Choosing moments to bound the energy of an eight-site piece of the triangular lattice in the attractive Hubbard model

The sites, with one orbital each, lie on a triangular grid:

 1   2   3
   4   5   6
 7   8

The 13 nearest-neighbour bonds are 1–2–3, 4–5–6, 7–8, 1–4, 2–4, 2–5, 3–5, 3–6, 4–7, 4–8 and 5–8. The Hamiltonian is H = −t Σ hᵢⱼ + U Σ nᵢ↑nᵢ↓, where hᵢⱼ = Σσ (c†ᵢσ cⱼσ + h.c.) hops along a bond. Here t = −1 and U = −6, so energies are in units of |t|.

E₀ is the lowest energy of this finite lattice model with six electrons. Which of 12 families of constraints raise a lower bound on it most cheaply?

Bounds are rounded outwards (lower ones down, upper ones up). Unless stated otherwise, gaps and percentages come from the printed numbers.

The one-electron levels are −2, −1.7731, −1.2895, −0.6180, −0.5052, 0.9599, 1.6180 and 3.6079, so six free electrons close a shell below a gap of 0.6715, at a total of −10.13. With the interaction, the best determinant found gives E₀ ≤ −21.080, and a Lanczos vector of spin 0 over 3136 determinants gives E₀ ≤ −22.052. Their difference, 0.972, serves as the correlation energy.

A ground state makes the matrix ⟨A†B⟩ positive semidefinite for A, B in any list of operators, and has ⟨A†(Σnᵢ − 6)⟩ = 0, so the least ⟨H⟩ under these conditions is a lower bound. The first list has 1, cᵢσ, nᵢ, nᵢ↑nᵢ↓, cᵢ↑cᵢ↓, the spins Sᵢ and their adjoints. Averaging over spin rotations leaves 212 unknown moments, and the bound is −28.126, which up to rounding is the free value plus U for three pairs. No state has the optimal moments found. They make site 4 empty, single and double with probabilities p₀ = 0.389, p₁ = 0.000 and p₂ = 0.611, for which Cauchy–Schwarz limits √(⟨h₁₄⟩² + ⟨h₂₄⟩² + ⟨h₄₅⟩² + ⟨h₄₇⟩² + ⟨h₄₈⟩²) to √(8p₁)(√p₀ + √p₂) = 0.00, yet they have √(1.196² + 0.606² + 0.576² + 0.709² + 0.987²) = 1.90.

At site 3 the equations of motion are
  [c₃↑, H] = c₂↑ + c₅↑ + c₆↑ − 6n₃↓c₃↑,
  [n₃↓c₃↑, H] = −6n₃↓c₃↑ + (n₃↓c₂↑ − S⁻₃c₂↓ + c†₂↓c₃↑c₃↓) + (n₃↓c₅↑ − S⁻₃c₅↓ + c†₅↓c₃↑c₃↓) + (n₃↓c₆↑ − S⁻₃c₆↓ + c†₆↓c₃↑c₃↓).
They suggest some of these 12 candidates, each taken together with adjoints, spin-rotated images and i ↔ j:
- Hubbard operators: nᵢ↓cᵢ↑ on the 8 sites
- bond hops: c†ᵢσ cⱼσ′ on the 13 bonds
- bond pairs: cᵢσ cⱼσ′ on the 13 bonds
- spin-dressed electrons: Sᶻᵢcⱼ↑ + S⁻ᵢcⱼ↓ on the 13 bonds
- charge-dressed electrons: nᵢcⱼ↑ on the 13 bonds
- pair-dressed holes: c†ⱼ↓cᵢ↑cᵢ↓ on the 13 bonds
- electron triples: cᵢ↑cᵢ↓cⱼ↑ on the 13 bonds
- exchange operators: Sᵢ·Sⱼ on the 13 bonds
- distant charge dressings: nᵢcₖ↑ on the 12 pairs i, k two bonds apart
- distant pair dressings: c†ₖ↓cᵢ↑cᵢ↓ on the 12 pairs i, k two bonds apart
- two-site density matrices: ρ ⪰ 0 on the 13 bonds
- three-site density matrices: ρ ⪰ 0 on the 23 connected triples

Each round tries every candidate left. The table gives the share of the remaining gap that it closes, and in brackets the moments that it adds. Of those that close at least 2% and a third of the round's largest share, the best per added moment is kept. A row ends when its family is kept, and too large means over 3500 moments. Nothing tried in round 6 reaches 2%, so we stop there. Figures for sets whose bounds aren't printed use unrounded values.

candidate | round 1 | round 2 | round 3 | round 4 | round 5 | round 6
Hubbard operators | 85% (84)
bond hops | 81% (491) | 9% (465) | 9% (378) | 0.1% (343) | 0.4% (270) | 0.3% (270)
bond pairs | 0% (260) | 0% (234) | 0% (199) | 0.1% (147) | 0% (147) | 0% (147)
spin-dressed electrons | 57% (472) | 18% (553) | 22% (876) | 22% (1200) | too large | too large
charge-dressed electrons | 0% (450) | 56% (531)
pair-dressed holes | 0% (424) | 21% (554) | 50% (876)
electron triples | 0% (425) | 0% (399) | 0% (329) | 4% (152) | 3% (152)
exchange operators | 0% (216) | 0% (216) | 0% (216) | 0% (216) | 0% (216) | 0% (216)
distant charge dressings | 0% (408) | 6% (498) | 26% (553) | 26% (831)
distant pair dressings | 0% (380) | 2% (500) | 26% (940) | 29% (1112) | too large | too large
two-site density matrices | 39% (39) | 1% (0) | <0.1% (0) | 0% (0) | 0% (0) | 0% (0)
three-site density matrices | 81% (1639) | 37% (1564) | 22% (1299) | 16% (1023) | too large | too large

round | added | moments | largest block | seconds for the kept set | E₀ ≥ | gap/correlation energy
1 | Hubbard operators | 296 | 16 | 0.08 | −22.983 | 96%
2 | charge-dressed electrons | 827 | 42 | 0.5 | −22.463 | 42%
3 | pair-dressed holes | 1703 | 68 | 2.7 | −22.258 | 21%
4 | distant charge dressings | 2534 | 88 | 7.5 | −22.205 | 16%
5 | electron triples | 2686 | 88 | 8.5 | −22.201 | 15%

The charge-dressed electrons work together with the Hubbard operators: they raise the bound by under 0.001 in round 1, but by 0.520 in round 2. Once the Hubbard operators are in, the gain from bond hops falls from 4.901 to 0.087. Leaving one family out of the final set multiplies its gap by 15 (Hubbard operators), 2.2 (charge-dressed electrons), 2.0 (pair-dressed holes), 1.33 (distant charge dressings) and 1.03 (electron triples).

Here are some uncertified moments of the optima found, beside the trial state's.

moment | round 1 | round 2 | round 5 | trial state
⟨n₁⟩ | 0.515 | 0.382 | 0.419 | 0.363
⟨n₂⟩ | 0.953 | 1.003 | 0.996 | 0.986
⟨n₃⟩ | 0.752 | 0.778 | 0.826 | 0.872
⟨n₄⟩ | 1.183 | 1.317 | 1.311 | 1.379
⟨n₅⟩ | 1.060 | 1.168 | 1.141 | 1.171
⟨n₁↑n₁↓⟩ | 0.220 | 0.150 | 0.164 | 0.137
⟨n₂↑n₂↓⟩ | 0.405 | 0.418 | 0.416 | 0.411
⟨n₃↑n₃↓⟩ | 0.326 | 0.332 | 0.353 | 0.374
⟨n₄↑n₄↓⟩ | 0.504 | 0.566 | 0.567 | 0.601
⟨n₅↑n₅↓⟩ | 0.447 | 0.488 | 0.479 | 0.493
⟨h₁₂⟩ | −0.602 | −0.483 | −0.523 | −0.483
⟨h₁₄⟩ | −0.664 | −0.626 | −0.635 | −0.632
⟨h₂₃⟩ | −0.703 | −0.778 | −0.770 | −0.784
⟨h₂₄⟩ | −0.604 | −0.633 | −0.544 | −0.504
⟨h₂₅⟩ | −0.585 | −0.616 | −0.553 | −0.547

The mean occupations per one-electron orbital, each rounded on its own, are:

level | round 1 | round 2 | round 5 | trial state
−2.0000 | 1.606 | 1.689 | 1.587 | 1.568
−1.7731 | 1.576 | 1.692 | 1.610 | 1.603
−1.2895 | 1.249 | 1.181 | 1.301 | 1.308
−0.6180 | 0.648 | 0.505 | 0.522 | 0.513
−0.5052 | 0.519 | 0.413 | 0.407 | 0.394
0.9599 | 0.209 | 0.205 | 0.227 | 0.234
1.6180 | 0.143 | 0.180 | 0.197 | 0.219
3.6079 | 0.050 | 0.134 | 0.149 | 0.161

With the multipliers checked in interval arithmetic, the families kept give −22.201 ≤ E₀ ≤ −22.052. For other values of U, here is the bracket with the first list and Hubbard operators, and the share of it that one more family closes. Families that would need 1800 moments or more in the original model are left out.

U | −8 | −2 | 1 | 2 | 4 | 8 | 16
E₀ ≤ | −27.241 | −13.231 | −8.974 | −8.094 | −7.000 | −6.069 | −5.582
E₀ ≥ | −28.209 | −13.586 | −9.139 | −8.637 | −8.234 | −7.954 | −7.788
bond hops | 7% | 13% | 25% | 27% | 26% | 22% | 18%
bond pairs | 0% | 0% | 0% | 0% | 0% | 0% | 0%
spin-dressed electrons | 16% | 37% | 70% | 67% | 64% | 64% | 67%
charge-dressed electrons | 60% | 47% | 37% | 29% | 31% | 36% | 41%
pair-dressed holes | 23% | 22% | 21% | 14% | 9% | 3% | 1%
electron triples | 0% | 0% | 0% | 0% | 0% | 0% | 0%
exchange operators | 0% | 0% | 0% | 0% | 0% | 0% | 0%
distant charge dressings | 6% | 9% | 20% | 10% | 5% | 3% | 2%
distant pair dressings | 2% | 9% | 12% | 7% | 3% | 1% | 0.3%
two-site density matrices | 2% | 0% | 2% | 7% | 18% | 23% | 26%